Gap between bands −2 and −1 of a Dirac cone in a hexagonal superlattice with plane group p3m1

In the infinite plane, H = σ·p + U + mσz with p = −i∇ and

U = −0.2 C₁ − 0.1 C₂ + 0.1 C₃
m = 0.5
C₁ = cos x + cos y + cos(x − y)
C₂ = sin x − sin y − sin(x − y)
C₃ = sin 2x − sin 2y − sin(2x − 2y)

The coordinates are the phases of the reciprocal basis vectors b₁ and b₂, the second anticlockwise of the first, and energies are in units of ħ|b₁| times the cone's velocity. Reciprocal vectors G = (h, j) have integer entries, and |G|² = h² + hj + j². Number the bands in order as …, −1, 1, …, continuing from the bare cones. Bound Δ = min E₋₁(k) − max E₋₂(k).

Bounds, including those on ‖W‖ and |k| below, are rounded outwards (lower ones down, upper ones up). Percentages and bounds on Δ come from the printed numbers.

Subdivision bounds the two entries of W = U + mσz: −0.11 ≤ 0.5 − 0.2 C₁ − 0.1 C₂ + 0.1 C₃ ≤ 1.32 and −1.11 ≤ −0.5 − 0.2 C₁ − 0.1 C₂ + 0.1 C₃ ≤ 0.32. So ‖W‖ ≤ 1.32.

H has no lowest level, so a truncated matrix A gives no bound by itself. In the window |E| < 1.1, and for |k| ≤ 0.578, an omitted wave keeps a margin d = |G| − 0.578 − 1.32 − 1.1. If every d is positive, the omitted block of H − E has an inverse between ±1/d, even while W is being switched on. So by the Schur complement, with N states kept, bands −2 and −1 lie between levels N/2 − 1 and N/2 of A − R and the same levels of A + R, where R = Σ W|p⟩⟨p|W/d over the omitted states. A bound counts only if it falls inside the window. Where a coarse search puts the edges:

states | least d | E₋₂ at K′, in A | certified | E₋₁ at K′, in A | certified
14 | (√3 − 0.578) − 2.42 ≈ −1.27 | −0.7171 | no bound | −0.6066 | no bound
38 | (√7 − 0.578) − 2.42 ≈ −0.35 | −0.6953 | no bound | −0.5606 | no bound
86 | (√13 − 0.578) − 2.42 ≈ 0.61 | −0.6913 | [−0.6919, −0.6906] | −0.5532 | [−0.5546, −0.5516]
170 | (√25 − 0.578) − 2.42 ≈ 2.00 | −0.69117 | [−0.69118, −0.69117] | −0.55285 | [−0.55286, −0.55284]

In A, E₋₂ is too low with 14, 38 or 86 states, and E₋₁ is too low with 14, 38 or 86 states. The lattice's symmetries, with the spin turned to match and time reversed for each reflection, leave 1/6 of the zone, a triangle with corners Γ = (0, 0), K′ = (2/3, −1/3) and K = (1/3, 1/3).

k | bare cones | E₋₂ | E₋₁
Γ | −1.00, 0 | [−0.904, −0.903] | [−0.417, −0.416]
(1/2, 0) | −0.50, −0.50 | [−0.705, −0.704] | [−0.529, −0.528]
K | −0.58, −0.58 | [−0.768, −0.767] | [−0.534, −0.533]
K′ | −0.58, −0.58 | [−0.692, −0.691] | [−0.553, −0.552]

A is affine in k. On a triangle, the top Ritz value of A + R in the centre's states up to band −2 is convex, and so greatest at a corner. Six triangles give E₋₂ ≤ −0.676:

corners | top Ritz value there
Γ, (1/3, −1/6), (1/6, 1/6) | −0.893, −0.758, −0.771
(1/6, 1/6), (1/3, −1/6), K | −0.779, −0.738, −0.690
(1/3, −1/6), (1/2, −1/4), (5/12, −1/12) | −0.764, −0.706, −0.722
(1/3, −1/6), (1/2, 0), K | −0.724, −0.689, −0.709
(5/12, −1/12), (1/2, −1/4), (1/2, 0) | −0.723, −0.702, −0.684
(1/2, −1/4), K′, (1/2, 0) | −0.701, −0.676, −0.682

For E₋₁, add to A − R a large multiple of the projector on the centre's states up to band −2. By its rank, the least eigenvalue is still at most the level that bounds E₋₁. That is concave, and so least at a corner. Six triangles give E₋₁ ≥ −0.575:

corners | least eigenvalue there
Γ, (1/3, −1/6), (1/6, 1/6) | −0.420, −0.482, −0.481
(1/6, 1/6), (1/3, −1/6), (1/3, 1/12) | −0.477, −0.483, −0.512
(1/6, 1/6), (1/3, 1/12), K | −0.488, −0.509, −0.569
(1/3, −1/6), (1/2, −1/4), (1/2, 0) | −0.488, −0.533, −0.556
(1/3, −1/6), (1/2, 0), K | −0.512, −0.541, −0.575
(1/2, −1/4), K′, (1/2, 0) | −0.540, −0.569, −0.543

Conversely, E₋₂ ≥ −0.69118 at K′ and E₋₁ ≤ −0.55284 there too, so Δ ≤ 0.13834. The slack is the distance to that, as a share of its size. Now bisect the worst cell repeatedly, each half keeping its parent's bound if that is better.

triangles | max E₋₂ ≤ | min E₋₁ ≥ | Δ ≥ | slack | time
6 + 6 | −0.676 | −0.575 | 0.101 | 27% | 0.6 s
24 + 24 | −0.69105 | −0.55286 | 0.13819 | 0.11% | 2.4 s

So 0.13819 ≤ Δ ≤ 0.13834. Discarding the cells whose bounds rule them out puts the maximum within 0.073 of K′ and the minimum within 0.037 of K′, up to symmetry.